13 to 87 fermions held together by a Gaussian well

N identical fermions move in the three-dimensional continuum at zero total momentum, with H = Σpᵢ²/2m + Σv(rᵢⱼ) over all pairs and v(r) = −4 exp(−r²). Units are ħ = m = 1. They have four spin states. Bound the bottom E of the spectrum when these hold 8 + 3 + 1 + 1, 5 + 5 + 4 + 2 or 35 + 22 + 18 + 12 particles.

Bounds are rounded outwards (lower ones down, upper ones up), with each boson energy in the summary rounded up. Gaps come from the printed numbers.

Pairs. At zero total momentum H is the sum over pairs of ap² + v with a = 2/N (Hall–Post), so an even pair is above that operator's lowest even level, and an odd pair above its lowest odd one (0 if there is none). Even pairs outnumber odd ones by at most Σ(column − row) over the Young diagram whose columns are the spin populations.
Stars. H is also half the sum, over each choice of a central particle, of the others moving independently around it in ap² + v with a = 1/(N − 1) (Lévy-Leblond). They must fill its levels by Pauli's rule. Let Fₙ be the sum of the lowest n states; labels such as 1p count the levels within a partial wave. A spin state with n particles then contributes [(N − n)Fₙ + nFₙ₋₁]/2.
Upper bounds come from determinants of oscillator orbitals, the lowest being exp(−r²/2s), filled in the order x, y, z, xx, xy, xz, yy, …. With Q quanta, their internal kinetic energy is (Q + (3/2)(N − 1))/2s, and their potential energy is a sum of Talmi integrals Iₖ, the means of v in the densities r²ᵏ exp(−r²/2s). As v is concave in r², any tangent α + λr² lies above it, and that solvable problem bounds E from the same side (envelope theory).

N = 8 + 3 + 1 + 1. At a = 2/13 the even and odd levels are at least −1.949 and −0.821. The diagram gives −23, so on average at least 50.5 of the 78 pairs are odd, and E ≥ 27.5 × (−1.949) + 50.5 × (−0.821) ≥ −95.1. At a = 1/12 the lowest states are at or above −2.430 (1s), −1.503 (1p ×3), −0.821 (2s) and −0.689 (1d ×5), so E ≥ 2.5 F₈ + 4 F₇ + 5 F₃ + 1.5 F₂ + 12 F₁ = 2.5 × (−9.827) + 4 × (−9.138) + 5 × (−5.436) + 1.5 × (−3.933) + 12 × (−2.430) ≥ −123.4. The determinant has Q = 13 and ⟨H⟩ = 15.5/s + (89/4)I₀ + (179/4)I₁ − (27/4)I₂ + (71/4)I₃. At s = 0.173, I₀, I₁, … ≈ −2.56149, −1.90304, −1.41385, −1.05041, so ⟨H⟩ ≈ 89.60 − 151.26 and E ≤ −61.6. The tangent at r = 0.854 has α ≈ −3.336 and λ ≈ 1.929, so E ≤ 78α + 31√(26λ) ≤ −40.6.

N = 5 + 5 + 4 + 2. At a = 1/8 the even and odd levels are at least −2.123 and −1.060. The diagram gives −8, so at least 64 of the 120 pairs are odd, and E ≥ 56 × (−2.123) + 64 × (−1.060) ≥ −186.8. At a = 1/15 the lowest states are at or above −2.580 (1s), −1.727 (1p ×3) and −1.066 (2s), so E ≥ 11 F₅ + 11 F₄ + 2 F₃ + 7 F₂ + F₁ = 11 × (−8.827) + 11 × (−7.761) + 2 × (−6.034) + 7 × (−4.307) + 1 × (−2.580) ≥ −227.3. The determinant has Q = 14 and ⟨H⟩ = 18.25/s + (2753/64)I₀ + (877/16)I₁ + (351/32)I₂ + (153/16)I₃ + (105/64)I₄. At s = 0.138, I₀, I₁, … ≈ −2.775, −2.175, −1.704, −1.336, −1.047, so ⟨H⟩ ≈ 132.25 − 271.77 and E ≤ −139.5. The tangent at r = 0.758 has α ≈ −3.546 and λ ≈ 2.252, so E ≤ 120α + 36.5√(32λ) ≤ −115.6.

N = 35 + 22 + 18 + 12. At a = 2/87 the even and odd levels are at least −3.135 and −2.588. The diagram gives −951, so at least 2346 of the 3741 pairs are odd, and E ≥ 1395 × (−3.135) + 2346 × (−2.588) ≥ −10445. At a = 1/86 the lowest states are at or above −3.376 (1s), −2.974 (1p ×3), −2.603 (2s), −2.585 (1d ×5), −2.240 (2p ×3), −2.210 (1f ×7), −1.908 (3s), −1.890 (2d ×5) and −1.848 (1g ×9), so E ≥ 26 F₃₅ + 17.5 F₃₄ + 32.5 F₂₂ + 11 F₂₁ + 34.5 F₁₈ + 9 F₁₇ + 37.5 F₁₂ + 6 F₁₁ = 26 × (−78.006) + 17.5 × (−76.158) + 32.5 × (−53.814) + 11 × (−51.924) + 34.5 × (−45.596) + 9 × (−43.386) + 37.5 × (−32.306) + 6 × (−30.066) ≥ −9037. The determinant has Q = 218 and ⟨H⟩ = 173.5/s + ⟨V⟩. At s = 0.0503, ⟨H⟩ ≈ 3449.30 − 10365.26 and E ≤ −6915. The tangent at r = 0.607 has α ≈ −3.7868 and λ ≈ 2.7672, so E ≤ 3741α + 347√(174λ) ≤ −6552.

Summary. The first bound puts every pair in the even level. The gap is between the best lower bound and the upper one, relative to the size of the lower bound.
N | no Pauli rule | parity | stars | upper bound | gap
8 + 3 + 1 + 1 | −152.1 | −95.1 | −123.4 | −61.6 | 35% (parity)
5 + 5 + 4 + 2 | −254.8 | −186.8 | −227.3 | −139.5 | 25% (parity)
35 + 22 + 18 + 12 | −11729 | −10445 | −9037 | −6915 | 23% (stars)
Subtracting the energy of a Gaussian state of as many bosons proves that antisymmetry costs at least −95.1 + 151.3 = 56.2 for N = 13, −186.8 + 254.0 = 67.2 for N = 16 and −9037 + 11723 = 2686 for N = 87.